A one-dimensional complex A₃B with contact forces

The real line holds three bosons A of mass 2 and charge −1 and one particle B of mass 3 and charge 6. H = Σpᵢ²/2mᵢ + Σgᵢⱼδ(xᵢ − xⱼ) over six pairs (ħ = 1), with the charges' products g(AA) = 1 and g(AB) = −6. Is A₃B stable, and where is the bottom E of its spectrum?

Decimal bounds, including those on the margin of stability, are rounded outwards (lower ones down, upper ones up). Percentages come from the printed bounds.

A pair of reduced mass μ has the cusp exp(−κ|x|), with κ = −μg: κ(AA) = −1 × 1 = −1 and κ(AB) = 6 × 6/5 = 36/5. So AB is bound at −½ × 36/5 × 6 = −108/5.

Hall–Post: the internal kinetic energy is the sum of the pairs' relative ones with weights (mᵢ + mⱼ)/9, and each weight divides that pair's energy. Dropping the AA repulsion leaves E ≥ −3 × (108/5)/(5/9) = −2916/25 = −116.6400.

Barta: E is at least the least Hψ/ψ of any positive ψ. The product ψ of the six cusps cancels every δ, and decays in each gap at the rate a = Σκ of the pairs spanning it. With vᵢ = −∂ᵢ ln ψ/mᵢ, the two orderings up to reflection have
ordering | a | v | Hψ/ψ = −Σ½mv² | probability
AAAB | 26/5, 62/5, 108/5 | −13/5, −18/5, −23/5, 36/5 | −169/25 − 324/25 − 529/25 − 1944/25 = −2966/25 | 13/67
AABA | 26/5, 62/5, 26/5 | −13/5, −18/5, 12/5, 13/5 | −169/25 − 324/25 − 216/25 − 169/25 = −878/25 | 54/67
The least value, in AAAB, proves E ≥ −2966/25 = −118.6400. The probabilities go as 1/Πa, and averaging gives E ≤ −17194/335 ≤ −51.3253.

The v need not be a gradient. Squaring ∂ᵢ + mᵢvᵢ proves E ≥ −max Σ½mv² whenever the separation speeds of two neighbours, before and after their exchange, add up to at least −2g: −2 for AA and 12 for AB. The optimum rounds to this, with v reversed and negated in mirror images.
ordering | v | Σ½mv²
AAAB | −1.53, −2.53, −3.53, 5.07 | 59.76005
AABA | −3.31, −4.31, 1.69, 5.09 | 59.72445
In AABA, for instance, AA has 2 × (−1) = −2, AB has 6 + 6 = 12 with ABAA and BA has 3.4 + 8.6 = 12 with AAAB. Hence E ≥ −59.76005.

For an upper bound, let the rate in a gap depend freely on the two groups that it separates: a = 7.1 for A–A₂B, 18.6 for B–A₃ and 13.5 for A₂–AB.
ordering | probability | v | Σ½mv² | contacts Σga
AAAB | 0.2763 | −3.55, −3.2, −2.55, 6.2 | 87.01 | 7.1 + 13.5 − 111.6 = −91
AABA | 0.7237 | −3.55, −3.2, 32/15, 3.55 | 42.27 | 7.1 − 81 − 42.6 = −116.5
The unrounded entries give E ≤ −54.8253, and sums of 3, 8 and 24 such functions, with identical particles told apart and then symmetrized, give −55.9318, −56.2686 and −56.3787 (1.4 s).

Against E ≤ −56.3787, relative gaps are 107% for Hall–Post, 110% for Barta and 6.0% for the unrounded v, whose bound is −59.7388 (8 ms). Dropping the AA repulsion lowers that to −69.787. Uncertified, the optimum's multipliers (and the trial state) give probability 0.599 (0.682) to AABA and 0.401 (0.318) to AAAB, while ⟨δ⟩ is 2.82 (3.41) for AA and 7.11 (6.83) for AB.

The same bound on the fragments gives thresholds of at least −41.7059 for A + A₂B, −108/5 for A₂ + AB and 0 for B + A₃. So A₃B is stable, by at least 14.6728, or about 26% of |E|.